Closed-form bounds for an 11-site piece of the square lattice in the Hubbard model

The sites, with one orbital each, lie on a square grid:

 1   2   3   4
 5   6   7   8   9
            10  11

The 14 nearest-neighbour bonds are 1–2–3–4, 5–6–7–8–9, 10–11, 1–5, 2–6, 3–7, 4–8, 8–10 and 9–11. The Hamiltonian is H = −t Σ hᵢⱼ + U Σ nᵢ↑nᵢ↓, where hᵢⱼ = Σσ (c†ᵢσ cⱼσ + h.c.) hops along a bond. Here t = 1 and U = 4, so energies are in units of t.

We bracket E₀, the lowest energy of this finite lattice model with 11 electrons, from the bond graph and its spectrum. Working figures are rounded, while bounds come from interval arithmetic.

Bounds are rounded outwards (lower ones down, upper ones up), and working figures to the nearest. Gaps and percentages come from the printed bounds.

The graph is bipartite, with the six sites 2, 4, 5, 7, 9 and 10 on one sublattice and five on the other, so by Lieb's theorem the ground state has spin 1/2. Its adjacency matrix A has one zero eigenvalue, and the others are ±x, where y = x² solves y⁵ − 14y⁴ + 59y³ − 80y² + 27y − 2 = 0. So x = 2.73391, 2.09047, 1.30573, 0.58938 and 0.32154. Dropping the repulsion gives E₀ ≥ −2Σx ≥ −14.083.

Langer and Mattis's bound splits H − 11 by spin, into two copies of Tσ + Σsᵢ(nᵢσ − ½), where Tσ is one spin's hopping and sᵢ = 2nᵢ,−σ − 1 = ±1 is conserved. With s the diagonal matrix of those signs, each is at least −½tr√(A² + 1 − (As + sA)). Changing sign on one sublattice reverses only the last term, so by concavity it can be dropped:
E₀ ≥ 11 − tr√(A² + 1) ≈ 11 − 2(2.9111 + 2.3173 + 1.6447 + 1.1608 + 1.0504) − 1 = −8.1686, and the certified bound is E₀ ≥ −8.169.

Counting closed walks avoids the eigenvalues. From tr A² = 28, Jensen's inequality gives E₀ ≥ 11 − 11√(28/11 + 1) ≥ −9.713. The graph has 14 bonds, 24 two-bond paths, 40 three-bond paths, eight three-armed stars, four 4-cycles, 12 tailed 4-cycles and two 6-cycles, so tr A⁴ = 2×14 + 4×24 + 8×4 = 156 and tr A⁶ = 2×14 + 12×24 + 6×40 + 12×8 + 48×4 + 12×12 + 12×2 = 1012. The Gauss rule with these moments of y = x² has nodes at the roots of 233y² − 1691y + 1000, 0.6495 and 6.6080, with weights 7.4999 and 3.5001. It can only overestimate √(y + 1), whose fourth derivative is negative, so E₀ ≥ −8.287, which recovers 92% of the 1.544 that Jensen lost.

For upper bounds, let the two spins fill the negative levels of −A with opposite staggered potentials ±Δ. At Δ = 1.6, with ω = √(x² + Δ²), each eigenvalue ±x contributes −x²/ω to the hopping energy and Δ/ω to the total staggered moment.

x | eigenvalues | ω | x²/ω | Δ/ω
2.73391 | 2 | 3.1677 | 2.3595 | 0.5051
2.09047 | 2 | 2.6325 | 1.6600 | 0.6078
1.30573 | 2 | 2.0652 | 0.8256 | 0.7747
0.58938 | 2 | 1.7051 | 0.2037 | 0.9384
0.32154 | 2 | 1.6320 | 0.0634 | 0.9804
0.00000 | 1 | 1.6000 | 0.0000 | 1.0000

The hopping energy is −10.2244, and the moment per site is m = 0.78298. Each site's double occupancy is (1 − mᵢ²)/4, and uneven moments only lower the total, so this spin-density wave's repulsion is at most 11(1 − m²) ≈ 4.2564, and E₀ ≤ −5.968. A self-consistent unrestricted determinant reaches −5.989, with |n↑ − n↓| = 0.82 (9, 10), 0.81 (1, 4, 5), 0.80 (11), 0.75 (7), 0.74 (2, 3, 6) and 0.67 (8) on the sites in brackets.

A product of singlets puts the two-electron ground state on 1–5, 3–4, 6–7, 8–10 and 9–11 (2 − √8 = −0.8284 each), and leaves one electron on site 2. The other nine bonds average to zero, so E₀ ≤ −4.142.

With the unrestricted determinant, −8.169 ≤ E₀ ≤ −5.989, a gap of 36% of that state's binding energy from separate sites. The ground state is also a trial state at any other U′, with energy E₀ + (U′ − 4)D, where D = Σ⟨nᵢ↑nᵢ↓⟩. Langer and Mattis's bound is −12.931 at U′ = 0.5 and −3.747 at U′ = 13.5, so (−3.747 + 5.989)/9.5 ≤ D ≤ (−5.989 + 12.931)/3.5. The mean double occupancy D/11 therefore lies between 0.021 and 0.181.